Which of P, Q, G, T1 and T2 are needed: 10 electrons in 8 orbitals of the molecule F[SiH](F)F with its Si–F4 bond stretched to 2.25 Å

The molecule F₃HSi (SMILES F[SiH](F)F, with its heavy atoms numbered from the left), with its Si–F4 bond stretched from 1.58 to 2.25 Å. Bond lengths in Å: Si–H 1.43. We keep 10 electrons in 8 atom-centred combinations of RHF/cc-pVDZ orbitals, and freeze the other 32. They are 1 = p(F1), 2 = p(F3), 3 = sp(Si→H), 4 = s(H), 5 = sp(Si→F4), 6 = sp(F4→Si), 7 = pz(F4), 8 = pz(Si).

H = Σ h_pq E_pq + ½ Σ (pq|rs)(E_pq E_rs − δ_qr E_ps), where E_pq = a_p†a_q + b_p†b_q, and a and b annihilate up and down electrons. Our bounds are for this finite model, defined by these rounded integrals, with h_pq = h_qp, (pq|rs) = (qp|rs) = (rs|pq) and all others zero. Repulsion integrals under 5 were replaced by their mean field. All energies are in millihartree.
h11 = −3222, h22 = −3222, h33 = −2914, h44 = −2641, h55 = −3036, h66 = −4127, h77 = −3859, h88 = −2622, h12 = 9, h13 = −56, h14 = 12, h15 = 52, h16 = −3, h17 = 5, h18 = −13, h23 = −56, h24 = 12, h25 = 52, h26 = −3, h27 = −5, h28 = 13, h34 = −321, h35 = −139, h36 = 7, h45 = 20, h46 = 1, h56 = −169, h78 = −4
(11|11) = 894, (11|22) = 210, (11|33) = 283, (11|44) = 214, (11|55) = 280, (11|66) = 187, (11|77) = 174, (11|88) = 330, (22|22) = 894, (22|33) = 283, (22|44) = 214, (22|55) = 280, (22|66) = 187, (22|77) = 174, (22|88) = 330, (33|33) = 519, (33|44) = 421, (33|55) = 369, (33|66) = 229, (33|77) = 207, (33|88) = 377, (44|44) = 794, (44|55) = 274, (44|66) = 185, (44|77) = 170, (44|88) = 292, (55|55) = 444, (55|66) = 340, (55|77) = 297, (55|88) = 343, (66|66) = 944, (66|77) = 802, (66|88) = 234, (77|77) = 884, (77|88) = 214, (88|88) = 364
(18|18) = 9, (28|28) = 9, (34|34) = 15, (35|35) = 41, (38|38) = 59, (45|45) = 5, (56|56) = 11, (58|58) = 33, (67|67) = 57
(11|13) = −10, (11|14) = 17, (11|15) = 6, (11|16) = −7, (11|18) = −8, (11|34) = −10, (11|35) = −14, (11|38) = 53, (11|48) = −13, (11|58) = 37, (11|68) = −5, (11|78) = −5, (22|23) = −10, (22|24) = 17, (22|25) = 6, (22|26) = −7, (22|28) = 8, (22|34) = −10, (22|35) = −14, (22|38) = −53, (22|48) = 13, (22|58) = −37, (22|68) = 5, (22|78) = −5, (33|13) = −6, (33|18) = 6, (33|23) = −6, (33|28) = −6, (33|34) = 28, (33|35) = 7, (33|45) = −7, (44|13) = −9, (44|14) = 5, (44|18) = 6, (44|23) = −9, (44|24) = 5, (44|28) = −6, (44|34) = 18, (44|45) = −24, (55|35) = 32, (55|45) = 7, (55|56) = 23, (66|15) = 6, (66|18) = −5, (66|25) = 6, (66|28) = 5, (66|35) = 28, (66|36) = −10, (66|45) = 6, (66|78) = −7, (77|15) = 5, (77|18) = −5, (77|25) = 5, (77|28) = 5, (77|35) = 24, (77|36) = −10, (77|45) = 6, (77|56) = −6, (77|78) = −11, (88|35) = 15
(35|36) = −6, (35|56) = 6, (38|58) = 21, (57|58) = 5, (58|67) = 6

We want the energy E of the lowest singlet to within 0.7. In which order should the standard conditions be added, and which make others redundant? The variational 2-RDM (two-electron reduced density matrix) lower bound, or bootstrap, is a semidefinite program. Its unknowns are the one- and two-body moments (expectation values), and it minimizes ⟨H⟩ under conditions that the true state meets. The moments that it finds, the minimizer, need not be those of any state. They can be taken real, and averaged over spin rotations. They obey the sum rules ⟨N⟩ = 10, ⟨E_pq N⟩ = 10⟨E_pq⟩ and ⟨S²⟩ = 0, with ⟨b_p†a_q S₊⟩ = 0 since S₊ = Σ a_p†b_p annihilates a singlet. The usual conditions are ⟨O†O⟩ ≥ 0 for every O that removes two electrons (the P condition), adds two (Q) or moves one (G), and each splits into a singlet and a triplet block by the spin of O. We start with P alone. We leave aside doublet T2, which is by far the largest block. At each step we try several further conditions, and keep the cheapest that meets the target, or else the cheapest that gains at least three quarters as much as the best.

For orbital 1, say, α1 = a1†a1, β1 = b1†b1, α1′ = 1 − α1, n1 = E11, m1 = 2 − n1, q1 = n1 − 1, S1 is its spin, and z1, s1 and d1 project on zero, single and double occupation. A configuration lists the number of electrons in each orbital. The upper bound comes from a trial state, here the lowest singlet eigenvector, at −20851.218. Its main configurations, with their weights rounded down, are 22110220 29.4%, 22111120 20.0%, 22020220 11.9%, 22200220 8.9%, 22021120 8.9%, 22201120 5.7%. Numbers are computed in floating point unless they are called proved. Proved bounds are rounded outwards. Unproved energies and gains can be off by 1 in their last digit, as we round them so that they add up. Working uses the printed numbers, an expectation value given without working uses the unrounded moments, and a 0 may be a small number rounded.

Step 1. P alone gives −28502.553, which leaves a gap of 7651.335. We show a few of the moments, rounded, in units of 10⁻³. We mostly pick ones that differ a lot from the trial state's, or that a test below depends on.
moment | meaning | trial state | minimizer
q6 | excess electrons in sp(F4→Si) | 580 | 3963
s6 | sp(F4→Si) singly occupied | 396 | 4963
m1q6 | holes in p(F1) times excess electrons in sp(F4→Si) | 35 | −11050
m2q6 | holes in p(F3) times excess electrons in sp(F4→Si) | 35 | −11050
q6m7 | excess electrons in sp(F4→Si) times holes in pz(F4) | 16 | 7926
E51 | an electron from p(F1) to sp(Si→F4) | −222 | −373
E52 | an electron from p(F3) to sp(Si→F4) | −222 | −373
Against the trial state, the minimizer changes the terms of H that move no electrons by −8294.72. Among the others, it saves most on moving an electron from p(F1) to sp(Si→F4) (−44.30), then an electron from p(F3) to sp(Si→F4) (−44.30), then an electron from p(F1) to sp(Si→H) (−38.44).

To find the numbered tests, we scan thousands of simple inequalities at the minimizer, and pick a few that it breaks, favouring short ones with a large estimated gain.

(1) This tests the spins and occupations of sp(F4→Si) and pz(F4) with the Q operators u = a6†b7† and v = b6†a7†.
⟨u†u⟩ = ⟨α6′β7′⟩ = ⟨¼ m7 − ¼ q6m7 − ⅓ S6·S7⟩ = ¼(2000) − ¼(7926) − ⅓(0) = −1481.5, which is already impossible
⟨v†v⟩ = ⟨β6′α7′⟩ = ⟨¼ m7 − ¼ q6m7 − ⅓ S6·S7⟩ = ¼(2000) − ¼(7926) − ⅓(0) = −1481.5, which is already impossible
⟨u†v⟩ = ⟨−a6†b7†b6a7⟩ = ⟨⅔ S6·S7⟩ = ⅔(0) = 0
For O = u + v, ⟨O†O⟩ = −1481.5 + (−1481.5) + 2(0) = −2963, which is impossible. The trial state gives 1.8.

(2) This tests a diagonal element of G on sp(F4→Si), with u = α6′.
⟨u†u⟩ = ⟨α6′⟩ = ⟨½ − ½ q6⟩ = 500 − ½(3963) = −1481.5, which is impossible. The trial state gives 210.

Erdahl's T1 condition is ⟨O†O + OO†⟩ ≥ 0 for any sum O of products of three annihilators. The three-body terms cancel. T2 is like T1, but for products of a creator followed by two annihilators. Doublet or quartet limits O to that spin.
A condition's cost is its number of Lagrange multipliers: one for an equation or inequality, and r(r + 1)/2 for each spin block with r rows, which makes 6304 for P, Q and G. Its least eigenvalue is that of its matrix at the current minimizer, in the moments' units, with a row for each distinct product of operators. Its gain is the rise in the bound when we add it and solve again.
condition | cost | least eigenvalue | gain
singlet Q | 666 | −4000 | 5757.180
triplet Q | 406 | −1500 | 3861.901
singlet G | 2080 | −19985 | 7622.255
triplet G | 2080 | −9993 | 5563.613
doublet T1 | 14196 | −4000 | 6540.630
quartet T1 | 1596 | −1500 | 3858.961
quartet T2 | 25200 | −9999 | 7129.240
We keep singlet Q, and the gap falls to 1894.155.

Step 2.
moment | meaning | trial state | minimizer
q6m7 | excess electrons in sp(F4→Si) times holes in pz(F4) | 16 | 2926
S1·S6 | spin correlation of p(F1) and sp(F4→Si) | −4 | 755
S2·S6 | spin correlation of p(F3) and sp(F4→Si) | −4 | 755
S6·S7 | spin correlation of sp(F4→Si) and pz(F4) | 0 | −728
E53 | an electron from sp(Si→H) to sp(Si→F4) | 90 | 156

(3) An odd number of electrons in sp(F4→Si), pz(F4) and pz(Si) leaves a net spin. With Y = q6 − m7 − n8 and T = S6 + S7 + S8, Y + 2Tz is odd, so its square is at least 1, and averaging over rotations gives 3Y² + 4T² ≥ 3.
⟨Y²⟩ = ⟨1 + m7 + n8 − s6 + 2 z7 + 2 d8 − 2 q6m7 − 2 q6n8 + 2 m7n8⟩ = 1000 + 13 + 158 − 45 + 2(0) + 2(25) − 2(2926) − 2(116) + 2(210) = −4488
⟨T²⟩ = ⟨¾ s6 + ¾ s7 + ¾ s8 + 2 S6·S7 + 2 S6·S8 + 2 S7·S8⟩ = ¾(45) + ¾(13) + ¾(108) + 2(−728) + 2(−9) + 2(−59) = −1467.5
⟨3Y² + 4T² − 3⟩ = 3(−4488) + 4(−1467.5) − 3000 = −22334, which is impossible. The trial state gives 59.

(4) This tests a diagonal element of T2 on sp(F4→Si) and pz(F4), with u = b6†a6a7, writing (u,v) for ⟨u†v + vu†⟩.
(u,u) = ⟨α6β6′α7 + α6′β6α7′⟩ = ⟨½ s6 + ⅔ S6·S7⟩ = ½(45) + ⅔(−728) ≈ −463, which is impossible. The trial state gives 198.

condition | cost | least eigenvalue | gain
triplet Q | 406 | −999 | 1875.096
singlet G | 2080 | −3749 | 1886.884
triplet G | 2080 | −1239 | 1322.191
doublet T1 | 14196 | −994 | 1857.411
quartet T1 | 1596 | −1293 | 1863.086
quartet T2 | 25200 | −1913 | 1891.805
We keep triplet Q, and the gap falls to 19.059.

Step 3.
moment | meaning | trial state | minimizer
q3q5 | excess electrons in sp(Si→H) times excess electrons in sp(Si→F4) | 11 | −125
q3q6 | excess electrons in sp(Si→H) times excess electrons in sp(F4→Si) | −26 | 107
q4n8 | excess electrons in s(H) times electrons in pz(Si) | 2 | −18
S3·S4 | spin correlation of sp(Si→H) and s(H) | −412 | −449
E87 | an electron from pz(F4) to pz(Si) | 186 | 256

(5) This tests the amplitude for moving an electron from sp(Si→H) to sp(Si→F4) with the T1 operators u = a3a4b8, v = a3b3a7 and w = a4a5b8.
(u,u) = ⟨α3α4β8 + α3′α4′β8′⟩ = ⟨¼ − ¼ q3 − ¼ q4 + ¼ q3q4 + ¼ q3n8 + ¼ q4n8 + ⅓ S3·S4 − ⅓ S3·S8 − ⅓ S4·S8⟩ = −6, which is already impossible
(v,v) = ⟨α3β3α7 + α3′β3′α7′⟩ = ⟨½ + ½ q3 − ½ s3 − ½ q3m7⟩ = 180
(w,w) = ⟨α4α5β8 + α4′α5′β8′⟩ = ⟨¼ − ¼ q4 − ¼ q5 + ¼ q4q5 + ¼ q4n8 + ¼ q5n8 + ⅓ S4·S5 − ⅓ S4·S8 − ⅓ S5·S8⟩ = 372
(u,v) = ⟨−a4†b8†b3a7⟩ = ⟨−⅙ E43E87 − ⅓ E83E47⟩ = −15
(u,w) = ⟨a5†a3 − a5†a3α4 − a5†a3β8⟩ = ⟨⅓ E53 − ⅙ E53q4 − ⅓ E53n8 + ⅙ E43E54 − ⅙ E83E58⟩ = 30
(v,w) = 0
For O = 12u + v − w, (O,O) = 144(−6) + 180 + 372 + 24(−15) − 24(30) − 2(0) = −1392, which is impossible. The trial state gives 266.

(6) An odd number of electrons in sp(Si→H), s(H), pz(F4) and pz(Si) leaves a net spin. With Y = q3 + q4 + m7 + n8 − 1 and T = S3 + S4 − S7 − S8, Y + 2Tz is odd, so 3Y² + 4T² ≥ 3.
⟨Y²⟩ = ⟨3 − 2 q3 − 2 q4 − m7 − n8 − s3 − s4 + 2 z7 + 2 d8 + 2 q3q4 + 2 q3m7 + 2 q3n8 + 2 q4m7 + 2 q4n8 + 2 m7n8⟩ = 3000 − 2(−37) − 2(82) − 57 − 64 − 609 − 621 + 2(0) + 2(5) + 2(−345) + 2(−6) + 2(−16) + 2(−9) + 2(−18) + 2(40) = 861
⟨T²⟩ = ⟨¾ s3 + ¾ s4 + ¾ s7 + ¾ s8 + 2 S3·S4 − 2 S3·S7 − 2 S3·S8 − 2 S4·S7 − 2 S4·S8 + 2 S7·S8⟩ = ¾(609) + ¾(621) + ¾(57) + ¾(54) + 2(−449) − 2(−3) − 2(4) − 2(9) − 2(−3) + 2(−46) = 1.75
⟨3Y² + 4T² − 3⟩ = 3(861) + 4(1.75) − 3000 = −410, which is impossible. The trial state gives 96.

condition | cost | least eigenvalue | gain
singlet G | 2080 | −90 | 15.878
triplet G | 2080 | −23 | 6.877
doublet T1 | 14196 | −34 | 17.179
quartet T1 | 1596 | −23 | 4.076
quartet T2 | 25200 | −41 | 17.738
The last addition has cut the gain of quartet T1 from 1863.086 to 4.076. We keep singlet G, and the gap falls to 3.181.

Step 4. The unit is now 10⁻⁴.
moment | meaning | trial state | minimizer
S3·S4 | spin correlation of sp(Si→H) and s(H) | −4124 | −4173
S3·S5 | spin correlation of sp(Si→H) and sp(Si→F4) | −8 | 74
S4·S5 | spin correlation of s(H) and sp(Si→F4) | −16 | −55
E83² | a pair from sp(Si→H) to pz(Si) | −140 | −335
E83E47 | electrons from sp(Si→H) to pz(Si) and from pz(F4) to s(H) | −854 | −749
Against the trial state, the minimizer changes the terms of H that move no electrons by +1.95. Among the others, it saves most on moving a pair from sp(Si→H) to pz(Si) (−1.15), then an electron from pz(F4) to pz(Si) (−0.56), then two electrons from sp(Si→H) and sp(Si→F4) to pz(Si) (−0.50).

(7) This tests the amplitude for moving an electron from sp(Si→H) to sp(Si→F4) with the T1 operators u = a3a4b8 and v = a4a5b8.
(u,u) = ⟨α3α4β8 + α3′α4′β8′⟩ = ⟨¼ − ¼ q3 − ¼ q4 + ¼ q3q4 + ¼ q3n8 + ¼ q4n8 + ⅓ S3·S4 − ⅓ S3·S8 − ⅓ S4·S8⟩ = 19
(v,v) = ⟨α4α5β8 + α4′α5′β8′⟩ = ⟨¼ − ¼ q4 − ¼ q5 + ¼ q4q5 + ¼ q4n8 + ¼ q5n8 + ⅓ S4·S5 − ⅓ S4·S8 − ⅓ S5·S8⟩ = 3413
(u,v) = ⟨a5†a3 − a5†a3α4 − a5†a3β8⟩ = ⟨⅓ E53 − ⅙ E53q4 − ⅓ E53n8 + ⅙ E43E54 − ⅙ E83E58⟩ = 339
For O = 10u − v, (O,O) = 100(19) + 3413 − 20(339) = −1467, which is impossible. The trial state gives 672.

(8) This tests the amplitude for moving an electron from sp(Si→H) to s(H) with the G operators u = b7†a8, v = b4†a3 and w = b3†a3.
⟨u†u⟩ = ⟨β7′α8⟩ = ⟨¼ m7n8 + ⅓ S7·S8⟩ = −1, which is already impossible
⟨v†v⟩ = ⟨α3β4′⟩ = ⟨¼ + ¼ q3 − ¼ q4 − ¼ q3q4 + ⅓ S3·S4⟩ = 1755
⟨w†w⟩ = ⟨α3β3′⟩ = ⟨½ s3⟩ = 2878
⟨u†v⟩ = ⟨−a8†b4†b7a3⟩ = ⟨−⅙ E43E87 − ⅓ E83E47⟩ = −61
⟨u†w⟩ = ⟨−a8†b3†b7a3⟩ = ⟨−⅙ E87 − ⅙ E87q3 − ⅓ E37E83⟩ = 62
⟨v†w⟩ = ⟨−b4†b3α3⟩ = ⟨−½ E43 + ½ E43m3⟩ = −2244
For O = 7u + 4v + 3w, ⟨O†O⟩ = 49(−1) + 16(1755) + 9(2878) + 56(−61) + 42(62) + 24(−2244) = −735, which is impossible. The trial state gives 434.

condition | cost | least eigenvalue | gain
triplet G | 2080 | −50 | 1.409
doublet T1 | 14196 | −59 | 2.537
quartet T1 | 1596 | −15 | 0.600
quartet T2 | 25200 | −67 | 2.688
We keep doublet T1, and the gap falls to 0.644.

That meets the target. Have later blocks made earlier ones redundant? We try without each, as long as one of P, Q and G stays whole to keep the moments bounded.
without | cost saved | gap
singlet P | 666 | 0.658
triplet P | 406 | 0.644
singlet Q | 666 | 4.199
triplet Q | 406 | 1.567
singlet G | 2080 | 1.880
doublet T1 | 14196 | 3.181
We drop singlet P, the most costly that the target can spare.

without | cost saved | gap
triplet P | 406 | 0.658
singlet G | 2080 | 2.045
doublet T1 | 14196 | 5.506
We drop triplet P.

without | cost saved | gap
singlet G | 2080 | 2.053
doublet T1 | 14196 | 6.974
The target needs each of these.

T2′ extends T2 by letting each of its two squares add its own single annihilators, on any of the same orbitals, to O.
We are left with singlet Q, triplet Q, singlet G and doublet T1, which cost 17348 and leave 0.658. For comparison, P, Q and G leave 1.772, and all nine blocks leave 0.352. Adding all of T2′ to those, at a cost of 164856, would leave 0.026.

For the conditions that we kept, the Lagrange multipliers write H as a constant plus terms with nonnegative expectation values (a sum-of-squares certificate, too long to print). Rounding them and the trial state, checking in exact arithmetic and rounding the result outwards proves −20851.877 ≤ E ≤ −20851.218.
Evaluating the certificate in the trial state shows where the remaining gap is, rounded so as to add up: 0.083 in singlet Q, 0.044 in triplet Q, 0.110 in singlet G and 0.421 in doublet T1.